Bounds on the spread of a 3σg hole in CdH₂

CdH₂ is linear, in the order H–Cd–H along z. It has Cd–H = 1.68 Å. Ĥ is the Coulomb Hamiltonian of 4 electrons (18 more are frozen) in 20 orbitals: 3σg² 2σu² of Hartree–Fock (RHF) in def2-TZVP (whose core potential replaces a further 28 electrons, not counted in the labels), and the span of their 18 most occupied MP2 natural virtuals. Its rounded integrals define a finite-basis problem, not the continuum one. Energies are in eV, with totals counted from E(RHF) = −167.988 Eh. The lowest Fock levels are 3σg −11.91, 2σu −10.51, 2πu 5.24, 4σg 6.09, 3σu 9.32 and 5σg 9.45. Percentages are uncertified weights of vectors in excitations i → a of the RHF determinant (only the largest are listed).

ψ is the lowest of 1952 ¹Ag states (in D₂h). An electron is suddenly removed from 3σg. Bound the probability F(t) that the ion is left less than t above ψ, from k Lanczos steps on the normalized hole state. Their diagonal and off-diagonal elements a_k and b_k are fixed by its first 2k energy moments (ψ comes from an untimed, verified diagonalization). Bounds are rounded outwards. Widths are taken from the printed bounds; other table entries, intermediate steps and diagnostics use unrounded values.

The 3σg spin orbital has occupation 0.9811, and its hole spreads over 418 ²Ag states with mean a₁ = 12.524, against Koopmans' 11.91. The variance, b₁² = 3.498², is 38% 2σu² → 4σg, 25% 3σg 2σu → 3σu and 16% 3σg² → 5σg. By Cantelli, F(9) ≤ 3.498²/(3.498² + 3.524²) ≈ 0.497 and F(21) ≥ 8.476²/(3.498² + 8.476²) ≈ 0.854.

With a₂ = 28.706 and b₂ = 11.123, the orthonormal polynomials at t = 15 are p₁ = 2.476/3.498 = 0.7078 and p₂ = (−13.706×0.7078 − 3.498)/11.123 = −1.1866. So a line at 15 can hold at most 1/(1 + 0.7078² + 1.1866²) ≈ 0.344. It does so when the Lanczos matrix is extended to 3×3 with the diagonal element 15 − 11.123×0.7078/(−1.1866) ≈ 21.6, which gives the rounded weights 0.6432 at 10.7, 0.3437 at 15 and 0.0131 at 37.2. By the Chebyshev–Markov–Stieltjes inequalities, its weight below t, without and with that line, encloses the true one: F(15) is in [0.643, 0.987]. No gap is needed.

The chain goes on with (a, b) = (56.1, 17.9), (57.0, 30.3), …, and 32 steps take 3 ms. The table bounds F(t), and its last row the most that any cell of a fine partition of the energy axis can hold:
t | k = 1 | k = 2 | k = 4 | k = 8 | k = 16 | k = 32
9 | [0, 0.497] | [0, 0.240] | [0, 0.031] | [0, 0.001] | [0, 0.001] | [0, 0.001]
11 | [0, 0.841] | [0, 0.751] | [0, 0.406] | [0, 0.041] | [0, 0.001] | [0, 0.001]
12 | [0, 0.979] | [0.001, 0.973] | [0.176, 0.946] | [0.786, 0.927] | [0.922, 0.923] | [0.922, 0.923]
13 | [0.018, 1] | [0.198, 0.983] | [0.720, 0.948] | [0.906, 0.928] | [0.922, 0.923] | [0.922, 0.923]
14 | [0.151, 1] | [0.469, 0.986] | [0.841, 0.950] | [0.916, 0.929] | [0.922, 0.923] | [0.922, 0.923]
15 | [0.333, 1] | [0.643, 0.987] | [0.881, 0.952] | [0.919, 0.931] | [0.922, 0.923] | [0.922, 0.923]
17 | [0.620, 1] | [0.804, 0.990] | [0.909, 0.957] | [0.921, 0.938] | [0.922, 0.923] | [0.922, 0.923]
21 | [0.854, 1] | [0.902, 0.996] | [0.925, 0.977] | [0.928, 0.974] | [0.955, 0.958] | [0.956, 0.957]
any one line | ≤ 1 | ≤ 0.98 | ≤ 0.95 | ≤ 0.93 | ≤ 0.93 | ≤ 0.93

Diagonalization (uncertified) finds the main lines 0.92 at 11.60 (90% 3σg hole), 0.033 at 19.01 (44% 2σu² → 4σg), 0.019 at 24.04 (37% 2σu² → 4σg) and 0.022 at 28.42 (49% 3σg 2σu → 3σu). By k = 32, at least 7% of the 3σg hole is provably outside its strongest line.

For each hole, the same bounds on F at a window's two ends bound the weight in it:
hole | occupation | a₁ | b₁ | k | heaviest Ritz line | window | weight in it
3σg | 0.981 | 12.52 | 3.50 | 32 | 0.923 at 11.60 | 10 to 14 | [0.922, 0.923]
2σu | 0.976 | 11.33 | 4.09 | 32 | 0.928 at 10.24 | 8 to 12 | [0.928, 0.929]